Two spin-½ fermions on a ring with a barrier

Two spin-½ fermions (ħ = m = 1) move in the continuum on a ring of circumference 6, with −3 ≤ x ≤ 3, in the potential v(x) = χ[−0.25, 0.25], where χ is 1 on its interval and 0 elsewhere. They have the softened dipolar repulsion w(r) = 0.5/(r² + 1)^(3/2) along the chord r = (6/π)|sin(πΔx/6)|. E is the lowest singlet without flux. What does a flux Φ of half a quantum do?

Bounds, including those on w and one-particle levels, are rounded outwards (lower ones down, upper ones up). Tabulated gaps come from the printed numbers.

The lowest one-particle levels are:
Φ | orbital | free wavenumber | energy to first order in v | certified at least
0 | 1 | 0 | 0 + 0.083 | 0.057
0 | 2, 3 | ±(1/3)π | 0.548 + 0.083 ± 0.080 | 0.551, 0.704
½ | 1, 2 | ±(1/6)π | 0.137 + 0.083 ± 0.082 | 0.137, 0.269
Dropping w gives E ≥ 2 × 0.057 = 0.114, and w ≥ w(6/π) ≥ 0.049 raises that to 0.163.

A preliminary trial state gives E ≤ 0.29. Bazley's inequality w ≥ P[P(w + c)⁻¹P]⁻¹P − c holds for any projection P and shift c > 0. If P keeps the orbital products with energy under the cutoff 0.29 + c, all others stay at or above 0.29, and a finite matrix gives the bound. For the orbitals (1,1) alone, ⟨w⟩ ≈ 0.184 would become 1/2.233 − 0.3 ≈ 0.148 at c = 0.3. The cutoff 0.59 keeps one singlet and gives 0.262. The final trial state's main configurations in the first eight orbitals have these uncertified weights.
orbitals | energy | in that matrix's lowest state | in the final trial state
(1,1) | 2 × 0.057 = 0.114 | 1.0000 | 0.9852
(2,2) | 2 × 0.551 = 1.102 | left out | 0.0083
(3,3) | 2 × 0.704 = 1.408 | left out | 0.0036
(1,3) | 0.057 + 0.704 = 0.761 | left out | 0.0028
all others | – | under 0.0005 | 0.0001

Rayleigh–Ritz gives upper bounds, and gaps are relative to w's effect, 0.168.
c | cutoff | states | lower | upper | gap | time
0.3 | 0.59 | 1 | 0.262 | 0.299 | 22% | 20 ms
0.7 | 0.99 | 3 | 0.276 | 0.297 | 13% | 20 ms
3 | 3.29 | 12 | 0.28206 | 0.28287 | 0.48% | 20 ms
10 | 10.29 | 34 | 0.282343 | 0.282361 | 0.011% | 20 ms
At the fixed cutoff 3.29, c = 0.15 gives 0.27606, c = 1.5 gives 0.28138, c = 3 gives 0.28206 and c = 3.3 gives only the omitted states' 3.29 − 3.3 = −0.01. Altogether 0.282343 ≤ E ≤ 0.282361. Even without w, the enclosures of the orbital energies would leave a gap of 8.4×10⁻⁶.

The same method encloses the other states.
state | bound without w | main orbitals and weight | lower | upper | minus E
lowest triplet at Φ = 0 | 0.608 | (1,2), over 99% | 0.690600 | 0.690615 | [0.408239, 0.408272]
lowest singlet at Φ = ½ | 0.274 | (1,1), 94% | 0.473228 | 0.473248 | [0.190867, 0.190905]
lowest triplet at Φ = ½ | 0.406 | (1,2), over 99% | 0.490693 | 0.490705 | [0.208332, 0.208362]
The flux raises the ground state by between 0.190867 and 0.190905. The ground state is a singlet at both fluxes.

Other repulsions give:
w | ground state at Φ = 0 | at Φ = ½ | shift
0.05/(r² + 1)^(3/2) | singlet [0.13265, 0.13267] | singlet [0.29791, 0.29792] | [0.16524, 0.16527]
0.125/(r² + 1)^(3/2) | singlet [0.15940, 0.15942] | singlet [0.32991, 0.32992] | [0.17049, 0.17052]
0.25/(r² + 1)^(3/2) | singlet [0.20232, 0.20234] | singlet [0.38079, 0.38080] | [0.17845, 0.17848]
0.75/(r² + 1)^(3/2) | singlet [0.35536, 0.35538] | triplet [0.53125, 0.53128] | [0.17587, 0.17592]